A one-dimensional cluster A₃BC with contact forces

The real line holds three bosons A of mass 1, one particle B of mass 5 and a fixed centre C. H = Σpᵢ²/2mᵢ + Σgᵢⱼδ(xᵢ − xⱼ) over ten pairs (ħ = 1), where g(AA) = 1, g(AB) = −3, g(AC) = 1 and g(BC) = −4. Is A₃BC stable, and where is the bottom E of its spectrum?

Decimal bounds, including those on the margin of stability, are rounded outwards (lower ones down, upper ones up). Percentages come from the printed bounds.

A pair of reduced mass μ has the cusp exp(−κ|x|), with κ = −μg: κ(AA) = −1 × 1/2 = −1/2, κ(AB) = 3 × 5/6 = 5/2, κ(AC) = −1 × 1 = −1 and κ(BC) = 4 × 5 = 20. So AB is bound at −½ × 5/2 × 3 = −15/4 and BC is bound at −½ × 20 × 4 = −40.

Share each particle's kinetic energy equally among its attractive pairs (one for A, four for B), which then have reduced masses μ(AB) = 20/21 and μ(BC) = 20. Dropping the AA and AC repulsion leaves E ≥ −Σμg²/2 = −1210/7 ≥ −172.8572.

Barta: E is at least the least Hψ/ψ of any positive ψ. The product ψ of the ten cusps cancels every δ, and decays in each gap at the rate a = Σκ of the pairs spanning it. With vᵢ = −∂ᵢ ln ψ/mᵢ, the ten orderings up to reflection have
ordering | a | v | Hψ/ψ = −Σ½mv² | probability, rounded to sum to 1
AAABC | 1/2, 2, 9/2, 17 | −1/2, −3/2, −5/2, −5/2, 0 | −20 | 0.0582
AAACB | 1/2, 2, 9/2, 55/2 | −1/2, −3/2, −5/2, 0, 11/2 | −80 | 0.0360
AABAC | 1/2, 2, 39/2, 17 | −1/2, −3/2, −7/2, 5/2, 0 | −35 | 0.0134
AABCA | 1/2, 2, 39/2, 1/2 | −1/2, −3/2, −7/2, 0, 1/2 | −32 | 0.4566
AACAB | 1/2, 2, 23, 55/2 | −1/2, −3/2, 0, −9/2, 11/2 | −87 | 0.0071
AACBA | 1/2, 2, 23, 1/2 | −1/2, −3/2, 0, 9/2, 1/2 | −52 | 0.3871
ABAAC | 1/2, 23, 39/2, 17 | −1/2, −9/2, 7/2, 5/2, 0 | −60 | 0.0012
ABACA | 1/2, 23, 39/2, 1/2 | −1/2, −9/2, 7/2, 0, 1/2 | −57 | 0.0397
ACAAB | 1/2, 39/2, 23, 55/2 | −1/2, 0, −7/2, −9/2, 11/2 | −92 | 0.0007
BAAAC | 55/2, 23, 39/2, 17 | −11/2, 9/2, 7/2, 5/2, 0 | −95 | under 0.0001
The least value, in BAAAC, proves E ≥ −95. The probabilities go as 1/Πa, and averaging with their unrounded values gives E ≤ −42.2684.

The v need not be a gradient. Squaring ∂ᵢ + mᵢvᵢ proves E ≥ −max Σ½mv² whenever the separation speeds of two neighbours, before and after their exchange, add up to at least −2g: −2 for AA, 6 for AB, −2 for AC and 8 for BC. The centre C keeps v = 0. The optimum rounds to this, with v reversed and negated in mirror images.
ordering | v | Σ½mv²
AAABC | −0.72, −1.72, −2.72, −3.95, 0 | 44.44385
AAACB | −0.31, −1.31, −2.31, 0, 4.05 | 44.5804
AABAC | −1.28, −2.28, −3.75, 3.48, 0 | 44.62985
AABCA | −1.37, −2.37, −3.99, 0, 1.48 | 44.64235
AACAB | −0.34, −1.34, 0, −4.31, 3.7 | 44.46865
AACBA | −0.91, −1.91, 0, 4.01, 2 | 44.43835
ABAAC | −1.83, −3.49, 3.98, 2.98, 0 | 44.4851
ABACA | −1.94, −3.71, 3.91, 0, 0.98 | 44.4163
ACAAB | −0.46, 0, −3.34, −4.34, 3.43 | 44.51365
BAAAC | −3.2, 4.46, 3.46, 2.46, 0 | 44.5574
In AACBA, for instance, AA has 2 × (−1) = −2, AC has 1.91 − 3.91 = −2 with ACABA, CB has 4.01 + 3.99 = 8 with AABCA and BA has −2.01 + 8.01 = 6 with AACAB. Hence E ≥ −44.64235.

For an upper bound, let the rate in a gap depend freely on the two groups that it separates: a = 1.1 for A–A₂BC, 23.5 for B–A₃C, 21.2 for C–A₃B, 2.9 for A₂–ABC, 22.3 for AB–A₂C, 21.6 for AC–A₂B and 5.1 for BC–A₃.
ordering | probability, rounded to sum to 1 | v | Σ½mv² | contacts Σga
AAABC | 0.0836 | −1.1, −1.8, −2.2, −3.22, 0 | 30.57 | 1.1 + 2.9 − 15.3 − 84.8 = −96.1
AAACB | 0.0755 | −1.1, −1.8, −2.2, 0, 4.7 | 59.87 | 1.1 + 2.9 + 5.1 − 94 = −84.9
AABAC | 0.0197 | −1.1, −1.8, −3.74, 0.4, 0 | 37.27 | 1.1 − 8.7 − 64.8 + 21.2 = −51.2
AABCA | 0.3807 | −1.1, −1.8, −3.74, 0, 1.1 | 37.80 | 1.1 − 8.7 − 86.4 + 1.1 = −92.9
AACAB | 0.0173 | −1.1, −1.8, 0, −1.2, 4.7 | 58.17 | 1.1 + 2.9 + 22.3 − 70.5 = −44.2
AACBA | 0.3687 | −1.1, −1.8, 0, 4.24, 1.1 | 47.77 | 1.1 + 2.9 − 89.2 − 3.3 = −88.5
ABAAC | 0.0026 | −1.1, −4.24, 0.7, 0.4, 0 | 45.87 | −3.3 − 66.9 + 21.6 + 21.2 = −27.4
ABACA | 0.0495 | −1.1, −4.24, 0.7, 0, 1.1 | 46.40 | −3.3 − 66.9 + 21.6 + 1.1 = −47.5
ACAAB | 0.0023 | −1.1, 0, −0.7, −1.2, 4.7 | 56.80 | 1.1 + 21.6 + 22.3 − 70.5 = −25.5
BAAAC | 0.0001 | −4.7, 1.2, 0.7, 0.4, 0 | 56.27 | −70.5 + 22.3 + 21.6 + 21.2 = −5.4
The unrounded entries give E ≤ −43.3238, and sums of 3, 8 and 24 such functions, with identical particles told apart and then symmetrized, give −43.5523, −43.7060 and −43.8144 (2.4 s).

Against E ≤ −43.8144, relative gaps are 295% for shared kinetic energy, 117% for Barta and 1.6% for the unrounded v, whose bound is −44.5254 (20 ms). Dropping the AA repulsion lowers that to −46.822. Dropping the AC repulsion lowers that to −49.694. Uncertified, the optimum's multipliers (and the trial state) give probability 0.330 (0.366) to AACBA, 0.308 (0.354) to AABCA and 0.129 (0.095) to AAACB, the trial state's three likeliest orderings, while ⟨δ⟩ is 0.50 (0.54) for AA, 1.70 (1.47) for AB, 1.34 (1.31) for AC and 19.81 (19.92) for BC.

The same bound on the fragments gives thresholds of at least −43.7075 for A + A₂BC, at least −42.2793 for A₂ + ABC, −40 for BC + A₃, at least −8.4040 for C + A₃B, at least −6.4826 for AC + A₂B, −15/4 for AB + A₂C and 0 for B + A₃C. So A₃BC is stable, by at least 0.1069, or about 0.24% of |E|.